Testing eight moments of two boson modes

The a are boson annihilation operators. Does any state have these means?
  (a) ⟨a₁†a₁⟩ = 0.9, ⟨a₁†a₁²⟩ = 0.1, ⟨a₁†a₁³⟩ = 0, ⟨a₂†²a₁⟩ = −0.2, ⟨a₁†²a₁²⟩ = 0.5, ⟨a₂†²a₁²⟩ = −0.4, ⟨a₂†²a₂²⟩ = 0.4, ⟨a₁†a₁a₂²⟩ = −0.4
  (b) ⟨a₁†a₁⟩ = 0.7, ⟨a₁†a₁²⟩ = 0.3, ⟨a₁†a₁³⟩ = −0.1, ⟨a₂†²a₁⟩ = 0.1, ⟨a₁†²a₁²⟩ = 0.2, ⟨a₂†²a₁²⟩ = 0, ⟨a₂†²a₂²⟩ = 0.1, ⟨a₁†a₁a₂²⟩ = 0
  (c) ⟨a₁†a₁⟩ = 0.25, ⟨a₁†a₁²⟩ = 0, ⟨a₁†a₁³⟩ = 0, ⟨a₂†²a₁⟩ = 0.2, ⟨a₁†²a₁²⟩ = 0.2, ⟨a₂†²a₁²⟩ = −0.1, ⟨a₂†²a₂²⟩ = 0.2, ⟨a₁†a₁a₂²⟩ = 0.1
  (d) ⟨a₁†a₁⟩ = 0.7, ⟨a₁†a₁²⟩ = 0.3, ⟨a₁†a₁³⟩ = 0.2, ⟨a₂†²a₁⟩ = 0.4, ⟨a₁†²a₁²⟩ = 0.4, ⟨a₂†²a₁²⟩ = 0.4, ⟨a₂†²a₂²⟩ = 0.4, ⟨a₁†a₁a₂²⟩ = 0

(a) For A = x₁·a₁ + x₂·a₁†a₁ + x₃·a₁² + x₄·a₂² with real x, every state has ⟨A†A⟩ = xᵀMx ≥ 0. Here Mᵢⱼ is the real part of ⟨Oᵢ†Oⱼ⟩, for the operators O in A. The given means are real, so the adjoint of each operator has the same mean:
  M₁₁ = ⟨a₁†a₁⟩; M₁₂ = ⟨a₁†a₁²⟩; M₁₃ = ⟨a₁†a₁²⟩; M₁₄ = ⟨a₂†²a₁⟩
  M₂₂ = ⟨a₁†a₁⟩ + ⟨a₁†²a₁²⟩; M₂₃ = ⟨a₁†a₁³⟩; M₂₄ = ⟨a₁†a₁a₂²⟩
  M₃₃ = ⟨a₁†²a₁²⟩; M₃₄ = ⟨a₂†²a₁²⟩
  M₄₄ = ⟨a₂†²a₂²⟩
With the given numbers, M = [[0.9, 0.1, 0.1, −0.2], [0.1, 1.4, 0, −0.4], [0.1, 0, 0.5, −0.4], [−0.2, −0.4, −0.4, 0.4]]. No principal 2 × 2 minor is negative. Completing squares,
  10xᵀMx = (1/5)(x₁ + 5x₃ − 4x₄)² + (1/5)(−3x₁ − 10x₂ + 2x₄)² + (1/7)(7x₁ − 5x₂)² − (67/7)x₂².

The squared forms are independent, so a negative coefficient makes xᵀMx negative for some x, and no state has these means. For example, A = 2a₁² + a₁†a₁ + 3a₂² demands ⟨a₁†a₁⟩ + 12⟨a₂†²a₁²⟩ + 6⟨a₁†a₁a₂²⟩ + 4⟨a₁†a₁³⟩ + 5⟨a₁†²a₁²⟩ + 9⟨a₂†²a₂²⟩ ≥ 0, but 0.9 + 12·(−0.4) + 6·(−0.4) + 5·0.5 + 9·0.4 = −0.2.

(b) With the given numbers, M = [[0.7, 0.3, 0.3, 0.1], [0.3, 0.9, −0.1, 0], [0.3, −0.1, 0.2, 0], [0.1, 0, 0, 0.1]]. Completing squares,
  10xᵀMx = (x₁ + x₄)² + (3/2)(2x₁ + x₂ + x₃)² + (1/2)(−5x₂ + x₃)² − 5x₂².

No state has these means: A = 2a₁ − 3a₁² − a₁†a₁ − 2a₂² demands 5⟨a₁†a₁⟩ − 8⟨a₂†²a₁⟩ − 16⟨a₁†a₁²⟩ + 12⟨a₂†²a₁²⟩ + 4⟨a₁†a₁a₂²⟩ + 6⟨a₁†a₁³⟩ + 10⟨a₁†²a₁²⟩ + 4⟨a₂†²a₂²⟩ ≥ 0, but 5·0.7 − 8·0.1 − 16·0.3 + 6·(−0.1) + 10·0.2 + 4·0.1 = −0.3.

(c) With the given numbers, M = [[0.25, 0, 0, 0.2], [0, 0.45, 0, 0.1], [0, 0, 0.2, −0.1], [0.2, 0.1, −0.1, 0.2]]. Completing squares,
  20xᵀMx = (2x₃ − x₄)² + (1/5)(5x₁ + 4x₄)² + (1/9)(9x₂ + 2x₄)² − (29/45)x₄².

No state has these means: A = 2a₁ − a₁² + a₁†a₁ − 3a₂² demands 5⟨a₁†a₁⟩ − 12⟨a₂†²a₁⟩ + 6⟨a₂†²a₁²⟩ − 6⟨a₁†a₁a₂²⟩ − 2⟨a₁†a₁³⟩ + 2⟨a₁†²a₁²⟩ + 9⟨a₂†²a₂²⟩ ≥ 0, but 5·0.25 − 12·0.2 + 6·(−0.1) − 6·0.1 + 2·0.2 + 9·0.2 = −0.15.

(d) With the given numbers, M = [[0.7, 0.3, 0.3, 0.4], [0.3, 1.1, 0.2, 0], [0.3, 0.2, 0.4, 0.4], [0.4, 0, 0.4, 0.4]]. Completing squares,
  10xᵀMx = 4(x₁ + x₃ + x₄)² + (1/3)(3x₁ + 3x₂ − x₃)² + (1/8)(8x₂ + 3x₃)² − (35/24)x₃².

No state has these means: A = a₁ + 2a₁² − a₁†a₁ − 3a₂² demands 2⟨a₁†a₁⟩ − 6⟨a₂†²a₁⟩ + 2⟨a₁†a₁²⟩ − 12⟨a₂†²a₁²⟩ + 6⟨a₁†a₁a₂²⟩ − 4⟨a₁†a₁³⟩ + 5⟨a₁†²a₁²⟩ + 9⟨a₂†²a₂²⟩ ≥ 0, but 2·0.7 − 6·0.4 + 2·0.3 − 12·0.4 − 4·0.2 + 5·0.4 + 9·0.4 = −0.4.